Lower bounds from spin-reflection positivity for a C₁₁H₁₁ radical with one square in the Pariser–Parr–Pople model

The molecule is C₁₁H₁₁, with the SMILES [CH2]C(=C)C=CC1=CC(C=C)=C1. Its 11 carbons, numbered in that order, have one π orbital each, and the 11 bonds are 1–2–3, 4–5–…–10, 2–4, 6–11 and 8–11. The Hamiltonian is H = −t Σ hᵢⱼ + U Σ nᵢ↑nᵢ↓ + Σ Vᵢⱼ(nᵢ − 1)(nⱼ − 1), where hᵢⱼ = Σσ (c†ᵢσ cⱼσ + h.c.) hops along a bond. Here t = 2.4 eV and U = 11.26 eV. The geometry is idealized as flat, with bonds of 1.4 Å, regular rings, radial bonds from the rings and 120° angles in the chains; 1–2–4–5, 2–4–5–6, 4–5–6–7 and 11–8–9–10 are trans. The last sum has each pair of atoms once. At r Å apart, Vᵢⱼ is Ohno's form U/√(1 + (Ur/14.4)²) rounded to 0.01 eV, which at the shortest distances gives 7.59 eV at 1.40 Å, 6.11 eV at 1.98 Å and 5.25 eV at 2.425 Å.

E(M) is the lowest energy of this finite lattice model with 11 π electrons and Sᶻ = M, that is, with total spin at least M. We certify these energies and the spin gap.

Bounds are rounded outwards (lower ones down, upper ones up), unless marked ≈. Differences and percentages come from the printed numbers.

Atoms 1, 3, 4, 6, 8 and 10 form one sublattice, against five in the other, and we start from half the difference, M = 1/2. Exchange particles and holes for the down spins, with a sign on one sublattice. A state becomes a 462×462 matrix W, indexed by the occupations a of six up electrons and b of six down holes. H acts as L(W) = TW + WT + D∘W, where T is the spinless hopping, ∘ multiplies entries, and D(a, b) = ½Σᵢⱼ Vᵢⱼ(aᵢ − bᵢ)(aⱼ − bⱼ) with Vᵢᵢ = 11.26 eV. Moving one electron from atom 1 to 2 costs D = 11.26 − 7.59 = 3.67 eV. The matrix V has no eigenvalue below 1.79 eV, so the cross term −a·Vb is minus a Gram matrix.

Replacing a Hermitian W by |W| can't raise that term and changes no other, so some lowest state has W₀ ⪰ 0 (Lieb). If W ≻ 0 and L(W) ⪰ eW, then E(1/2) tr(W₀W) = tr(W₀L(W)) ≥ e tr(W₀W). This matrix form of Barta's bound needs only 462×462 factorizations for 213,444 amplitudes. The Hückel levels are ±5.5267, ±4.4346, ±3.1267, ±1.8369 and 0 (three times) eV. W = 1 has L(W) = 2T, so the lowest six give e ≈ 2×(−14.9249) = −29.8498 eV. The best determinant found gives −20.34243 eV and a converged Lanczos vector −21.42645 eV. Errors below are measured from the latter, as shares of the correlation energy between the two, 1.08402 eV.

The matrix exp(−βT) is a projected spin-density-wave state, and multiplying its entries by exp(−gD), a Jastrow factor, keeps it positive (β and g are in 1/eV). With tr W² = 1 and δ = 10⁻⁷ added to the diagonal, the largest e and the Rayleigh quotient bracket E(1/2) (a dash is below −100):

β | g = 0 | g = 0.02 | g = 0.05 | g = 0.07 | g = 0.1
0.3 | [−32, −19.8] | [−23.9, −19.6] | [−23.1, −19.1] | [−23.3, −18.6] | [−23.8, −17.8]
0.5 | [–, −20.50] | [−69, −20.77] | [−25.1, −20.88] | [−22.30, −20.78] | [−22.8, −20.4]
0.7 | [–, −20.1] | [–, −20.67] | [−37, −21.09] | [−24.7, −21.18] | [−22.9, −21.05]
1.5 | [–, −19.4] | [–, −20.1] | [−62, −20.81] | [−45, −21.08] | [−34, −21.21]
3 | [–, −19.2] | [–, −19.9] | [−73, −20.68] | [−55, −20.98] | [−49, −21.15]
10 | [–, −19.2] | [–, −19.9] | [–, −20.68] | [–, −20.97] | [–, −21.14]

The best lower bound here, at β = 0.5 and g = 0.07, errs by 81%, and the best upper bound, at β = 1.5 and g = 0.1, by 20%. The latter state's own lower bound is worse than that of W = 1. Lanczos vectors grown from W = 1 needn't be positive, so δ is tuned for their lower bounds.

steps | least eigenvalue of W | δ | E(1/2) ≥ | error | E(1/2) ≤ | error
4 | −0.03 | 0.1 | −25.10 | 339% | −18.276 | 291%
8 | −0.006 | 0.03 | −22.75 | 122% | −21.152 | 25%
12 | −0.001 | 0.01 | −23.11 | 155% | −21.367 | 5.5%
16 | −7×10⁻⁴ | 0.01 | −23.27 | 170% | −21.388 | 3.5%
24 | −4×10⁻⁴ | 0.01 | −22.98 | 143% | −21.4216 | 0.45%
32 | −3×10⁻⁴ | 0.003 | −22.58 | 106% | −21.4245 | 0.18%
48 | −3×10⁻⁵ | 3×10⁻⁴ | −21.76 | 31% | −21.42644 | 0.00092%

After 140 Lanczos steps, W's eigenvalues begin 0.730, 0.527, 0.205, 0.154 and 0.138, and two of the 462 are below 10⁻⁷. With δ = 10⁻⁹ it proves −21.42646 ≤ E(1/2) ≤ −21.42645 eV, in 3.8 s. Other sectors go the same way.

M | size of W | free electrons | E(M) ≥ | E(M) ≤ | E(M) − E(M − 1)
1/2 | 462 | −29.8498 | −21.4265 | −21.4264 | –
3/2 | 330 | −29.8498 | −21.1792 | −21.1791 | [0.2472, 0.2474]
5/2 | 165 | −26.1760 | −18.5106 | −18.5105 | [2.6685, 2.6687]
7/2 | 55 | −19.9226 | −14.0654 | −14.0653 | [4.4451, 4.4453]
9/2 | 11 | −11.0534 | −7.7829 | −7.7828 | [6.2824, 6.2826]
11/2 | 1 | 0.0000 | 0.0000 | 0.0000 | [7.7828, 7.7829]

So the ground state is a doublet, and the lowest state of higher spin is 0.2472 to 0.2474 eV above it, against 0.0000 eV for free electrons.